Classical Heisenberg spins on the lattice of corner-sharing octahedra, with J₁, J₂, J₂′, J₃ and J₄

The infinite lattice of corner-sharing octahedra consists of the integer points (x, y, z) with exactly one odd coordinate, with metric R² = x² + y² + z². Each site has a classical unit vector S in three dimensions, and H = Σ J Sᵢ·Sⱼ, counting each pair once, with couplings labelled by symmetry class.

class | R² | example | pairs per site
1 | 2 | (1,0,0) to (0,1,0) | 4
2 | 4 | (0,1,0) to (2,1,0), ends share 2 class-1 neighbours | 2
2′ | 4 | (−1,0,0) to (1,0,0), ends share 4 class-1 neighbours | 1
3 | 6 | (2,1,0) to (0,0,1) | 8
4 | 8 | (−1,0,0) to (1,2,0), a site at its midpoint | 4

Bound the ground-state energy per site, E₀, for (J₁, J₂, J₂′, J₃, J₄) = (−12, −4, −1, 1, 1), (8, 1, 6, 4, 2), (−4, 2, −2, 1, 3) and (10, 7, 2, 10, −2).

Decimal bounds are rounded outwards (lower ones down, upper ones up). The field that saturates the spins is rounded up, and gaps come from the printed bounds.

The Luttinger–Tisza method relaxes |S| = 1 on every site to ⟨|S|²⟩ = 1 on average. The energy is then a quadratic form in Fourier modes, so E₀ ≥ min λ(k), where λ is the lowest eigenvalue of Λ = ½ Σ J e^(ik·r), summed over the separations r from one sublattice to another. Here k·r = ux + vy + wz, and the sublattices are those of (0,0,1), (0,1,0) and (1,0,0). The nonzero upper entries are
Λ₁₁ = J₂(cos 2u + cos 2v) + J₂′ cos 2w + 2J₄(cos 2u cos 2w + cos 2v cos 2w)
Λ₁₂ = 2J₁ cos v cos w + 4J₃ cos 2u cos v cos w
Λ₁₃ = 2J₁ cos u cos w + 4J₃ cos u cos 2v cos w
Λ₂₂ = J₂(cos 2u + cos 2w) + J₂′ cos 2v + 2J₄(cos 2u cos 2v + cos 2v cos 2w)
Λ₂₃ = 2J₁ cos u cos v + 4J₃ cos u cos v cos 2w
Λ₃₃ = J₂(cos 2v + cos 2w) + J₂′ cos 2u + 2J₄(cos 2u cos 2v + cos 2u cos 2w)

Symmetric points of the zone, with some exact eigenvalues, are:
k₁ = (0°, 0°, 0°): 2J₂ + J₂′ + 4J₄ − 2J₁ − 4J₃ (×2), 4J₁ + 2J₂ + J₂′ + 8J₃ + 4J₄
k₂ = (90°, 0°, 0°): 2J₂ − J₂′ − 4J₄, 2J₁ + J₂′ − 4J₃, J₂′ + 4J₃ − 2J₁
k₃ = (90°, 90°, 0°): J₂′ − 2J₂ − 4J₄, −J₂′ (×2)
k₄ = (90°, 90°, 90°): 4J₄ − 2J₂ − J₂′ (×3)

For (−12, −4, −1, 1, 1), in terms of each class's mean C = ⟨Sᵢ·Sⱼ⟩, the energy per site is E = −48C₁ − 8C₂ − C₂′ + 8C₃ + 4C₄ ≥ −69. A squared sum of the spins a, b, c, … of a cluster is never negative, and averaging it over the cluster's symmetry images constrains these means. Brackets give the classes of its pairs. Elaborate squares can do better than simple ones, but are listed only where they match the best bound from λ.
On the straight row a (0,−1,0), b (1,0,0), c (2,1,0) [ab, bc in class 1; ac in 4], ⟨|2b − a − c|²⟩ = 6 − 8C₁ + 2C₄, so L₁ = 3 − 4C₁ + C₄ ≥ 0.
On the triangle a (1,0,0), b (2,1,0), c (0,0,1) [ab, ac in 1; bc in 3], ⟨|2a − b − c|²⟩ = 6 − 8C₁ + 2C₃, so L₂ = 3 − 4C₁ + C₃ ≥ 0. So E + 45 = 4L₁ + 8L₂ + 8(1 − C₂) + (1 − C₂′) ≥ 0.
In floating point, λ = −45, −29, 1, 13 at the symmetric points. The least found is −45, at k₁.
Collinear spins at azimuth k·r + φ on the site at r (one φ for each sublattice), with k = (0°, 0°, 0°), φ = (0°, 0°, 0°), all at polar angle 90° (as whenever none is given), have C = (1, 1, 1, 1, 1) and E = −45. So E₀ = −45. Relative to the size of the upper bound, the gaps were 53% (bonds) and 0 (squares).

For (8, 1, 6, 4, 2), E = 32C₁ + 2C₂ + 6C₂′ + 32C₃ + 8C₄ ≥ −80.
On a (2,0,−1), b (0,−1,0), c (1,0,0), d (0,1,0), e (2,0,1) [ac, bc, cd, ce in 1; ae, bd in 2′; ab, ad, be, de in 3], L₃ = ⟨|a + b + c + d + e|²⟩ = 5 + 8C₁ + 4C₂′ + 8C₃ ≥ 0.
On a (0,1,0), b (2,1,0), c (1,2,0), d (0,0,1), e (2,0,1), f (1,2,2) [ac, ad, bc, be in 1; ab, cf, de in 2; ae, af, bd, bf, cd, ce, df, ef in 3], ⟨|a + b + c + d + e + f|²⟩ = 6 + 8C₁ + 6C₂ + 16C₃, so L₄ = 3 + 4C₁ + 3C₂ + 8C₃ ≥ 0.
On the tetrahedron a (2,0,−1), b (0,−1,0), c (0,1,0), d (2,0,1) [ad, bc in 2′; ab, ac, bd, cd in 3], ⟨|a + b + c + d|²⟩ = 4 + 4C₂′ + 8C₃, so L₅ = 1 + C₂′ + 2C₃ ≥ 0.
On the tetrahedron a (0,0,−1), b (2,1,0), c (1,2,0), d (0,0,1) [bc in 1; ad in 2′; ab, ac, bd, cd in 3], ⟨|a + b + c + d|²⟩ = 4 + 2C₁ + 2C₂′ + 8C₃, so L₆ = 2 + C₁ + C₂′ + 4C₃ ≥ 0.
On a (0,0,−1), b (0,−1,0), c (1,0,0), d (2,1,0), e (2,0,1) [ab, ac, bc, cd, ce, de in 1; ad, be in 3; ae, bd in 4], L₇ = ⟨|a + b + c + d + e|²⟩ = 5 + 12C₁ + 4C₃ + 4C₄ ≥ 0. So E + 259/12 = (1/4)L₃ + (2/3)L₄ + (5/3)L₅ + (10/3)L₆ + 2L₇ ≥ 0.
Here λ = −16, −12, −6, 0 at the symmetric points. The least found is −19.9658, at k = (49.6°, 0°, 0°). A grid of N steps along each reciprocal period misses at most B(2π/N)²/8, where B sums bounds on Λ's second derivatives in those phases. With B = 90, the grids N = 8, 64, 8192 (refined only where needed, in interval arithmetic) have the least λ = −19.8548, −19.9604, −19.9658, and so prove E₀ ≥ −26.8, −20.07, −19.9659, in 0.9 s. The eigenvector there would need |S|² = (0.467, 0.467, 2.066) on the sublattices.
Coplanar spins with k = (0°, 0°, 0°), φ = (0°, −120°, 120°) have C = (−1/2, 1, 1, −1/2, 1) and E = −16. Noncoplanar spins with k = (48.9°, 0°, 0°), φ = (180°, 180°, 0°) and polar angles (31.6°, 148.4°, 90°) have C = (−0.3799, 0.8961, 0.6214, −0.4839, 0.5175) and E ≤ −17.9810. So −19.9659 ≤ E₀ ≤ −17.9810. The gaps were 345% (bonds), 20% (squares) and 11% (Luttinger–Tisza). The lower bound used only ⟨|S|²⟩ = 1, so it holds for every mode. The uniform mode has eigenvalue 80, so at magnetization M, E ≥ −19.9659 + 99.9659M², and a field h ≥ 199.94, which adds −hM, saturates the spins.

For (−4, 2, −2, 1, 3), E = −16C₁ + 4C₂ − 2C₂′ + 8C₃ + 12C₄ ≥ −42.
On the square a (−1,0,0), b (1,0,0), c (−1,2,0), d (1,2,0) [ac, bd in 2; ab, cd in 2′; ad, bc in 4], ⟨|b + c − a − d|²⟩ = 4 − 4C₂ − 4C₂′ + 4C₄, so L₈ = 1 − C₂ − C₂′ + C₄ ≥ 0.
On the regular tetrahedron a (−1,0,0), b (1,2,0), c (1,0,2), d (−1,2,2) [ab, ac, bd, cd in 4; ad, bc in a further class 4′, with R² = 8], ⟨|a + b + c + d|²⟩ = 4 + 8C₄ + 4C₄′, so 1 + 2C₄ + C₄′ ≥ 0. On a (1,0,0), b (0,1,0), c (2,1,0), d (1,2,0), e (1,0,2) [ab, ac, bd, cd in 1; ad, ae, bc in 2; be, ce in 3; de in 4′], ⟨|2b + 2c + e − a − 2d|²⟩ = 14 − 24C₁ + 10C₂ + 8C₃ − 4C₄′, so 7 − 12C₁ + 5C₂ + 4C₃ − 2C₄′ ≥ 0. Adding these two with weights 2 and 1 cancels C₄′ and leaves L₉ = 9 − 12C₁ + 5C₂ + 4C₃ + 4C₄ ≥ 0.
On the regular tetrahedron a (−1,0,0), b (1,2,0), c (1,0,2), d (−1,2,2) [ab, ac, bd, cd in 4; ad, bc in 4′], ⟨|a + b + c + d|²⟩ = 4 + 8C₄ + 4C₄′, so 1 + 2C₄ + C₄′ ≥ 0. On a (1,0,0), b (1,2,0), c (0,0,1), d (2,2,1), e (1,0,2) [ac, bd, ce in 1; ab, ae in 2; ad, bc, de in 3; be, cd in 4′], ⟨|a − b − 2c + 2d + 2e|²⟩ = 14 − 16C₁ + 2C₂ + 16C₃ − 12C₄′, so 7 − 8C₁ + C₂ + 8C₃ − 6C₄′ ≥ 0. Adding these two with weights 6 and 1 cancels C₄′ and leaves L₁₀ = 13 − 8C₁ + C₂ + 8C₃ + 12C₄ ≥ 0. So E + 18 = (2/35)L₄ + 2L₈ + (38/35)L₉ + (2/5)L₁₀ + (6/7)(1 + C₄) ≥ 0.
Here λ = 6, −14, −18, 10 at the symmetric points. The least found is −18, at k₃.
Coplanar spins with k = (0°, 83.2°, 0°), φ = (0°, 0°, 0°) have C = (0.41227, 0.34268, 0.34268, −0.24505, −0.31464) and E ≤ −11.6470. Coplanar spins with periods (2,2,2), (2,−2,2), (−2,2,2), pointing along [0,−1,0] at (1,0,0), (0,0,1), (3,0,0), (0,0,3); [1,0,0] at (0,1,0), (0,3,0); [−1,0,0] at (2,1,0), (0,1,2); [0,1,0] at (1,2,0), (2,0,1), (0,2,1), (1,0,2), have C = (0, −1, 1, 0, −1) and E = −18. So E₀ = −18. The gaps were 133% (bonds) and 0 (squares).

For (10, 7, 2, 10, −2), E = 40C₁ + 14C₂ + 2C₂′ + 80C₃ − 8C₄ ≥ −144.
On the sites of L₈, ⟨|a + b − c − d|²⟩ = 4 − 4C₂ + 4C₂′ − 4C₄, so L₁₁ = 1 − C₂ + C₂′ − C₄ ≥ 0. So E + 52 = 10L₄ + 2L₁₁ + 14(1 − C₂) + 6(1 − C₄) ≥ 0.
Here λ = −52, −18, −4, −24 at the symmetric points. The least found is −52, at k₁.
Coplanar spins with k = (0°, 0°, 0°), φ = (0°, −120°, 120°) have C = (−1/2, 1, 1, −1/2, 1) and E = −52. So E₀ = −52. The gaps were 177% (bonds) and 0 (squares).